Anharmonic zero-point energy of FOCl

In dimensionless normal coordinates q ∈ ℝ³, without rotational and Coriolis terms, model FOCl by H = Σωᵢ(pᵢ² + qᵢ²)/2 + V₃ + V₄ + 0.02Σqᵢ⁶, with pᵢ = −i∂ᵢ. In cm⁻¹, ω₁ = 861 (O–F stretch), ω₂ = 699 (O–Cl stretch) and ω₃ = 375 (bend), and

V₃ = −47q₁³ + 61q₁²q₂ − 15q₁²q₃ − 55q₁q₂² − 8.4q₁q₂q₃ − 28q₂³ − 26q₂²q₃ − 7.9q₃³,
V₄ = 3.7q₁⁴ − 8.8q₁³q₂ + 4.3q₁²q₂² − 2.1q₁²q₃² + 2.5q₂⁴ + 3.5q₂³q₃ − 1.5q₂²q₃² + 0.32q₃⁴.

These are the leading terms, rounded, of a fit to B3LYP/def2-TZVPP gradients, and the sextic wall is added by hand. Bound the lowest eigenvalue E. All claims are about this model, not about experiment.

Bounds, including any figure marked "at least", are rounded outwards (lower ones down, upper ones up), and the threshold for t is rounded up. Widths and percentages come from the printed numbers.

The wall is needed. Without it, the potential along q = t(0, −1, 1) is 537t² − 5.9t³ − 2.18t⁴, negative beyond t = 14.4, so a wave packet moved out there has arbitrarily low energy.

The harmonic ground state has energy 967.5, plus ¾(3.7 + 2.5 + 0.32) + ¼(4.3 − 2.1 − 1.5) = 5.065 from V₄ and 0.1125 from the wall. So E ≤ 972.6775. At second order, V₃'s mean slopes lower this by 98²/1722 + 11.5²/1398 + 32.35²/750 = 7.067, and its three-quantum states by 1.809 (0.641 from q₁³). The result, 963.802, is no bound.

For polynomials Wᵢ(q), ‖(∂ᵢ + Wᵢ)ψ‖² ≥ 0 says that pᵢ² ≥ ∂ᵢWᵢ − Wᵢ². So E ≥ L if the potential plus Σωᵢ(∂ᵢWᵢ − Wᵢ²)/2 − L is a sum of squares. A semidefinite program finds W and a Gram matrix of size 20, which are then made exact and checked. The slack is the distance from L to the best upper bound, 963.930, relative to the 8.75 by which the harmonic state lies above that.

terms in Wᵢ | coefficients | L | slack | time
linear | 12 | 695.1 | 3070% | 100 ms
linear, and qᵢ², qᵢ³ | 18 | 892.3 | 819% | 100 ms
any quadratic (without qᵢ³) | 30 | 930.3 | 384% | 100 ms
cubic in qᵢ and one other mode | 48 | 961.2 | 31% | 100 ms
any cubic | 60 | 963.10 | 9.5% | 200 ms

Ritz's method gives E ≤ 965.67 with up to 2 quanta (10 states), 963.938 with up to 4 quanta (35 states) and 963.930 with up to 6 quanta (84 states). Up to 14 quanta change none of these digits.

The last certificate's largest terms are

W₁ ≈ q₁ − 0.071 + 0.059q₁q₂ − 0.054q₁² − 0.031q₂²
W₂ ≈ 0.998q₂ − 0.04q₁q₂ − 0.04q₂² − 0.027q₂q₃ + 0.013q₁²
W₃ ≈ 0.998q₃ − 0.055 − 0.025q₁² − 0.021q₃² − 0.019q₂²

To first order, −47q₁³ calls for 3·(−47)/2583 = −0.055 as the coefficient of q₁² in W₁; the optimum has −0.054. The dual program is a relaxation: it minimizes the energy over moments of q that obey just these inequalities. The next table gives the fall in L when one Wᵢ alone is kept linear, and uncertified moments for linear W / cubic W / the best Ritz state.

mode | loss | ⟨q⟩ | ⟨q²⟩ | ⟨q⁴⟩
1 (861) | 78 | 0.080 / 0.114 / 0.114 | 0.847 / 0.521 / 0.520 | 36.60 / 0.63 / 0.82
2 (699) | 45 | −0.007 / 0.017 / 0.017 | 0.623 / 0.506 / 0.505 | 25.39 / 0.69 / 0.77
3 (375) | 11 | 0.092 / 0.088 / 0.088 | 0.875 / 0.513 / 0.512 | 41.26 / 0.79 / 0.79

Of the first row's slack, the second row (one-mode terms) removes 73%, and the fourth (those and pairs of modes) 99.0%. For this model of FOCl, 963.10 ≤ E ≤ 963.930, a width of 0.086% of E. The harmonic value 967.5 is too high by at least 3.5, and the second-order one is not excluded. With the wall raised from 0.02, the same methods give [963.61, 964.18] (width 0.57) at 0.06 and [964.33, 965.04] (width 0.71) at 0.2.

Gaps and ratios use the printed bounds unless stated. Intermediate decimals and uncertified values are each rounded from full precision, but the second-order result uses the printed terms. The final lower bound is the row 'any cubic', and needs its whole certificate, not just the terms printed.